Ground state of 23 particles with the logarithmic repulsion −ln r on a sphere under gravity

23 identical classical particles lie on the sphere ρ² + z² = 1, each with the energy U = 2(1 + z) (ρ is the distance from the z axis). Each of the 253 pairs adds v = −ln r, with r the straight-line distance. Enclose the lowest energy E₀ over all configurations.

Bounds are rounded outwards (lower ones down, upper ones up). Gaps come from the printed bounds, and shares of the gap are rounded so that they add up.

The tangent in r² at r = 1.45 gives v ≥ 0.12843 − 0.23782r² (rounded outwards). All points lie in a ball of squared radius 1, so Σ_pairs r² ≤ 529, while U ≥ 0, and E₀ ≥ −93.4.

The best of 600 numerical descents (point group C3), with its particles grouped by place on the meridian, and with distances and energies from the unrounded positions:
particles | ρ | z | azimuths φ (°) | nearest r | ΣU | Σv within
1 | 0 | 1 | – | 0.884 | 4.0000 | 0
6 | 0.79 to 0.87 | 0.49 to 0.61 | 23 80 143 200 263 320 | 0.78 | 18.5857 | −2.7051
9 | 0.96 to 1 | −0.29 to −0.05 | 0 41 81 120 161 201 240 281 321 | 0.68 to 0.69 | 14.8583 | −9.5417
6 | 0.61 to 0.7 | −0.79 to −0.71 | 2 59 122 179 242 299 | 0.636 | 2.9575 | 0.9102
1 | 0 | −1 | – | 0.641 | 0 | 0
Pairs between rows add 0.3354 (1 with 2), −3.8278 (1 with 3), −3.7635 (1 with 4), −0.6931 (1 with 5), −16.1592 (2 with 3), −17.9728 (2 with 4), −3.3896 (2 with 5), −9.9099 (3 with 4), −2.2250 (3 with 5), 2.1639 (4 with 5). The total, verified and rounded up, gives E₀ ≤ −26.376.

Let K(x, x′) = Σ_m K_m(s, s′) cos m(φ − φ′), s being the place on the meridian. If each K_m is a positive semidefinite form in a few functions of s, then Σ_ij K, with i = j included, is a sum of squares. Subtracting it and sharing the one-body terms among the pairs gives E₀ ≥ 253 min [v − 2K(x, x′) + W(x) + W(x′)] with W = [U − K(x, x)]/22. With functions adapted to the trial configuration above, a semidefinite program picks K at sampled positions, and the minimum is then bounded rigorously on small cells that cover all positions. Its dual, the relaxed optimum, is a pair distribution that no configuration need have. The table gives its (uncertified) particle count and mean z in zones cut midway between the rows above. Gaps are relative to 23a|v′(a)| = 23.0, with a = 0.681 the median nearest distance.
functions for m = 0, 1, … | relaxed optimum | lower bound | gap | seconds
5 2 2 | 0.14 at 0.95, 4.49 at 0.72, 10.45 at −0.05, 7.35 at −0.77, 0.57 at −0.96 | −36.9 | 46% | 6.6
6 4 3 2 1 | 0.6 at 0.99, 6.9 at 0.49, 7.95 at −0.17, 6.93 at −0.73, 0.62 at −1 | −28.37 | 8.7% | 7.0
9 6 5 4 3 3 1 | 0.38 at 0.95, 5.65 at 0.6, 9.47 at −0.11, 6.38 at −0.71, 1.12 at −0.98 | −26.667 | 1.3% | 8.7
12 9 8 7 6 5 5 3 2 1 1 | 0.76 at 0.94, 6.11 at 0.55, 9.05 at −0.16, 6.29 at −0.74, 0.79 at −0.98 | −26.482 | 0.46% | 13
13 12 11 10 9 8 7 6 5 4 3 2 1 | 0.74 at 0.95, 6.3 at 0.54, 8.82 at −0.16, 6.3 at −0.73, 0.84 at −0.97 | −26.472 | 0.42% | 16

Of the best kernel's gap of 0.096 (with shares from unrounded values), 36% is the trial's Σ_ij K, led by m = 3 (23%), m = 0 (6%) and m = 6 (6%). Passing from sampled positions to whole cells loses 26%, and the rest is pairs above the minimum.

The number n of particles with z > cos(5π/32) ≈ 0.882 is 1 in the trial and 0.84 in the best kernel's relaxed optimum. Adding up the table's zones by their means would give 0.74, but the cut runs through a zone. Once n is fixed, pairs with two, one or no particles there can have separate minima. For n = 1 a new kernel gives 22 × (−0.104632) + 231 × (−0.104671) ≥ −26.481. One more kernel is made for n = 0 and one for n = 2 to 23 together (27 s in all), and each n takes the best bound from any kernel, the earlier ones included:
n | E, at least
0 to 2 | −26.472
3 | −26.470
4 | −26.460
5 | −26.448
6 | −26.434
7 | −26.420
8 | −26.404
9 | −26.387
10 to 23 | −26.368
Bounds above −26.376 rule out all but n = 0 to 9 for a ground state. In all, −26.472 ≤ E₀ ≤ −26.376, a gap of 0.42% against the tangent's 291%.